A ladder of bounds on the lowest ¹A₁, ³B₂ and ³B₁ levels of He₄⁶⁺ (butterfly, R = 1.25 bohr)

Two electrons move in the continuum around fixed nuclei: two equilateral triangles of side R share the edge He(1)–He(2) and have their tips at He(3) and He(4), with a dihedral angle of 120°, where R = 1.25. In atomic units Ĥ = h₁ + h₂ + 1/r₁₂, with h = −∇²/2 − 2/r_He(1) − 2/r_He(2) − 2/r_He(3) − 2/r_He(4). Energies omit the nuclear repulsion, 5·4/1.25 + 4/1.875 ≈ 18.133. The point group is C2v, with He(1) at (0.63, 0, −0.27), He(2) at (−0.63, 0, −0.27), He(3) at (0, 0.94, 0.27) and He(4) at (0, −0.94, 0.27). In each of the sectors ¹A₁ (totally symmetric), ³B₂ (transforming like y) and ³B₁ (transforming like x), the levels are E₀ ≤ E₁ ≤ …, with each multiplet counted once. Enclose E₀.

Bounds are rounded outwards (lower ones and ρ down, upper ones up). Percentage gaps come from the printed numbers.

The simplest bound unites the centres. With the hydrogen-like g_A = −∇²/2 − 8/r_A, h = (1/4)g_He(1) + (1/4)g_He(2) + (1/4)g_He(3) + (1/4)g_He(4), so dropping the repulsion and filling each g's shells gives at least −64 for singlets (1s²) and −40 for triplets (1s 2s). The states of h below −1.48 are counted by the eigenvalues above 1 of its Birman–Schwinger kernel. Expanding that in 2024 Sturmians, with a bound on the rest, shows that eigenvalue number 30 is at most 0.972, so there are only 29: 12×a₁ + 7×b₂ + 7×b₁ + 3×a₂. Gaussian orbitals |i⟩ approximate those, and 5×a₁ + 3×b₂ + 3×b₁ + a₂ more allow for correlation. Bounds on their residuals prove h ≥ Σ eᵢ|i⟩⟨i| − 1.48(1 − P), where P projects on all 41. These are the main ones used below, with their radius about the centre of charge, their mean inverse distance from each kind of centre (which shows where they sit) and their e:

orbital | √⟨r²⟩ | ⟨1/r_He(1)⟩ | ⟨1/r_He(3)⟩ | e
1a₁ | 0.839 | 1.40 | 1.03 | −7.646
1b₂ | 1.13 | 0.85 | 1.44 | −5.982
1b₁ | 1.01 | 1.58 | 0.78 | −5.793
2a₁ | 1.16 | 1.05 | 1.16 | −5.179
3a₁ | 1.4 | 0.82 | 0.88 | −3.993
2b₂ | 1.6 | 0.72 | 0.76 | −3.279
2b₁ | 1.7 | 0.76 | 0.64 | −3.134
3b₂ | 2.2 | 0.52 | 0.62 | −2.765
3b₁ | 2.2 | 0.67 | 0.49 | −2.747

¹A₁ has 17·18/2 (a₁⊗a₁) + 10·11/2 (b₂⊗b₂) + 10·11/2 (b₁⊗b₁) + 4·5/2 (a₂⊗a₂) = 273 configurations. ³B₂ has 17·10 (a₁⊗b₂) + 10·4 (b₁⊗a₂) = 210 configurations. ³B₁ has 17·10 (a₁⊗b₁) + 10·4 (b₂⊗a₂) = 210 configurations. Without repulsion a configuration has its bare energy, the sum of its e. A state with an electron outside P is only known to lie above −7.646 − 1.48 = −9.126, a ceiling on every bound from these orbitals. Bazley's projection restores part of the repulsion: by Cauchy–Schwarz, 1/r₁₂ is at least the operator that is (Q r₁₂ Q)⁻¹ on a set Q of configurations and 0 elsewhere, so that replacement lowers every level.

Alone in Q, a configuration is lifted by 1/⟨r₁₂⟩, which is less than its true ⟨1/r₁₂⟩, while the others stay at their bare energies. The lowest few are:

sector | configuration | bare | ⟨r₁₂⟩ | bare + 1/⟨r₁₂⟩ | ⟨1/r₁₂⟩
¹A₁ | (1a₁)² | −7.646 − 7.646 = −15.292 | 1.086 | −14.37 | 1.18
¹A₁ | 1a₁ 2a₁ | −7.646 − 5.179 = −12.825 | 1.227 | −12.01 | 1.10
¹A₁ | (1b₂)² | −5.982 − 5.982 = −11.964 | 1.408 | −11.25 | 1.04
¹A₁ | 1a₁ 3a₁ | −7.646 − 3.993 = −11.639 | 1.455 | −10.95 | 0.913
³B₂ | 1a₁ 1b₂ | −7.646 − 5.982 = −13.628 | 1.512 | −12.97 | 0.747
³B₂ | 1b₂ 2a₁ | −5.982 − 5.179 = −11.161 | 1.713 | −10.58 | 0.670
³B₂ | 1a₁ 2b₂ | −7.646 − 3.279 = −10.925 | 1.691 | −10.33 | 0.687
³B₂ | 1a₁ 3b₂ | −7.646 − 2.765 = −10.411 | 2.267 | −9.97 | 0.522
³B₁ | 1a₁ 1b₁ | −7.646 − 5.793 = −13.439 | 1.408 | −12.73 | 0.802
³B₁ | 1b₁ 2a₁ | −5.793 − 5.179 = −10.972 | 1.503 | −10.31 | 0.754
³B₁ | 1a₁ 2b₁ | −7.646 − 3.134 = −10.780 | 1.785 | −10.22 | 0.656
³B₁ | 1a₁ 3b₁ | −7.646 − 2.747 = −10.393 | 2.145 | −9.93 | 0.553

With Q made of all configurations of the lowest orbitals (26 s in all), each sector's first two levels are bounded as follows:

orbitals | size of Q in ¹A₁ | E₀ ≥ | E₁ ≥ | size of Q in ³B₂ | E₀ ≥ | E₁ ≥ | size of Q in ³B₁ | E₀ ≥ | E₁ ≥
1 | 1 | −14.372 | −12.825 | 0 | −13.628 | −11.161 | 0 | −13.439 | −10.972
2 | 2 | −14.353 | −12.825 | 1 | −12.967 | −11.161 | 0 | −13.439 | −10.972
3 | 3 | −14.328 | −12.825 | 1 | −12.967 | −11.161 | 1 | −12.730 | −10.972
4 | 5 | −14.312 | −11.992 | 2 | −12.960 | −10.925 | 2 | −12.729 | −10.780
6 | 12 | −14.284 | −11.988 | 4 | −12.943 | −10.925 | 4 | −12.710 | −10.780
9 | 17 | −14.282 | −11.976 | 10 | −12.938 | −10.558 | 10 | −12.704 | −10.393
13 | 34 | −14.274 | −11.955 | 21 | −12.929 | −10.542 | 21 | −12.696 | −10.286
29 | 140 | −14.263 | −11.943 | 105 | −12.922 | −10.533 | 105 | −12.687 | −10.277
35 | 202 | −14.244 | −11.933 | 152 | −12.915 | −10.528 | 152 | −12.675 | −10.270
41 | 273 | −14.225 | −11.903 | 210 | −12.905 | −10.513 | 210 | −12.663 | −10.252

For a normalized ψ of K symmetrized correlated Gaussians, λ = ⟨Ĥ⟩ is an upper bound and r = (Ĥ − λ)ψ is the residual. If λ < ρ ≤ E₁, then (Ĥ − E₀)(Ĥ − ρ) ≥ 0, which gives Temple's E₀ ≥ λ − ‖r‖²/(ρ − λ). Even with half its kinetic energy, h is certified to stay above −9.7. So with T the electrons' kinetic energy and any s > 0, Ĥ + c ≥ (T + s)/2 for c = 19.4 + s/2. Dividing the product by Ĥ + c discounts the residual's short wavelengths, and gives the weighted bound E₀ ≥ λ − μ(ρ + c)/(ρ − λ) for a certified μ ≥ 2⟨r|(T + s)⁻¹|r⟩. Both norms are rounded up far enough to cover the rounding of λ.

¹A₁ has ρ = −11.903, s = 2 and c = 20.4:

K | λ | ‖r‖² | μ | Temple's bound | weighted bound | seconds
4 | −14.110 | 8.13 | 0.162 | −17.80 | −14.734 | 0.2
8 | −14.151 | 5.54 | 0.0624 | −16.62 | −14.387 | 0.4
16 | −14.1745 | 3.06 | 0.0143 | −15.53 | −14.2280 | 1.0
32 | −14.17902 | 1.33 | 0.00260 | −14.764 | −14.18873 | 2.3
64 | −14.17989 | 0.555 | 0.000310 | −14.424 | −14.18105 | 8.4
128 | −14.179992 | 0.214 | 4.01×10⁻⁵ | −14.2740 | −14.180142 | 29
256 | −14.1800042 | 0.124 | 5.14×10⁻⁶ | −14.2345 | −14.1800234 | 120

In the last row ρ − λ = 2.2770042, so the weighted bound subtracts 5.14×10⁻⁶·8.497/2.2770042 ≤ 0.0000192.

³B₂ has ρ = −10.513, s = 5 and c = 21.9:

K | λ | ‖r‖² | μ | Temple's bound | weighted bound | seconds
4 | −12.815 | 8.44 | 0.134 | −16.49 | −13.478 | 0.2
8 | −12.866 | 4.66 | 0.0383 | −14.85 | −13.052 | 0.4
16 | −12.8837 | 2.77 | 0.00943 | −14.06 | −12.9290 | 0.9
32 | −12.88727 | 1.43 | 0.00148 | −13.490 | −12.89437 | 2.4
64 | −12.887820 | 0.636 | 0.000181 | −13.156 | −12.888688 | 7.9
128 | −12.887882 | 0.296 | 2.66×10⁻⁵ | −13.013 | −12.888010 | 29
256 | −12.8878915 | 0.107 | 3.84×10⁻⁶ | −12.9330 | −12.8879100 | 110

In the last row ρ − λ = 2.3748915, so the weighted bound subtracts 3.84×10⁻⁶·11.387/2.3748915 ≤ 0.0000185.

³B₁ has ρ = −10.252, s = 5 and c = 21.9:

K | λ | ‖r‖² | μ | Temple's bound | weighted bound | seconds
4 | −12.574 | 7.89 | 0.117 | −15.98 | −13.161 | 0.2
8 | −12.619 | 5.50 | 0.0450 | −14.95 | −12.841 | 0.5
16 | −12.6369 | 2.90 | 0.0109 | −13.86 | −12.6902 | 1.6
32 | −12.64124 | 1.61 | 0.00162 | −13.316 | −12.64914 | 4.2
64 | −12.64184 | 0.704 | 0.000208 | −12.937 | −12.64286 | 12
128 | −12.641917 | 0.216 | 3.02×10⁻⁵ | −12.7323 | −12.642065 | 31
256 | −12.6419266 | 0.110 | 4.83×10⁻⁶ | −12.6880 | −12.6419502 | 110

In the last row ρ − λ = 2.3899266, so the weighted bound subtracts 4.83×10⁻⁶·11.648/2.3899266 ≤ 0.0000236.

Here are the lower bounds together. In brackets is each one's gap to the best upper bound, relative to the ionization energy (the ion's ground energy, from a separate trial function, less this level's upper bound: −7.641 + 14.180 = 6.539 for ¹A₁, −7.641 + 12.887 = 5.246 for ³B₂, −7.641 + 12.641 = 5.000 for ³B₁).

method | ¹A₁ | ³B₂ | ³B₁
united centres | −64 (762%) | −40 (517%) | −40 (547%)
bare | −15.292 (17%) | −13.628 (14%) | −13.439 (16%)
Bazley, one configuration | −14.372 (2.9%) | −12.967 (1.5%) | −12.730 (1.8%)
Bazley, 41 orbitals | −14.225 (0.69%) | −12.905 (0.33%) | −12.663 (0.42%)
Temple | −14.2345 (0.83%) | −12.9330 (0.86%) | −12.6880 (0.92%)
weighted | −14.1800234 (0.00029%) | −12.8879100 (0.00035%) | −12.6419502 (0.00047%)
E₀ ∈ | [−14.1800234, −14.1800042] | [−12.8879100, −12.8878915] | [−12.6419502, −12.6419266]

³B₂ − ¹A₁ is in [1.2920942, 1.2921319], and the first row whose bound on ³B₂ proves that order is "bare". ³B₁ − ¹A₁ is in [1.5380540, 1.5380968], and the first row whose bound on ³B₁ proves that order is "bare". Adding at least 18.133 for the centres puts ¹A₁ above 3.952, at least 7.952 above separated ground-state He⁺ + He⁺ + He²⁺ + He²⁺ (−2 − 2 = −4). Adding at least 18.133 for the centres puts ³B₂ above 5.245, at least 9.245 above separated ground-state He⁺ + He⁺ + He²⁺ + He²⁺. The lowest triplet is ³B₂, as the same methods give ³B₁ ≥ −12.6419502, ³A₁ ≥ −12.068 and ³A₂ ≥ −11.026. The last trial functions have these means, which are not bounds (Σ runs over the electrons, and equivalent centres are averaged):

state | kinetic energy | r₁₂ | 1/r₁₂ | Σ1/r_He(1) | Σ1/r_He(3)
¹A₁ | 3.959 | 1.21 | 1.028 | 2.700 | 2.091
³B₂ | 5.060 | 1.58 | 0.712 | 2.188 | 2.477
³B₁ | 5.504 | 1.47 | 0.768 | 2.928 | 1.800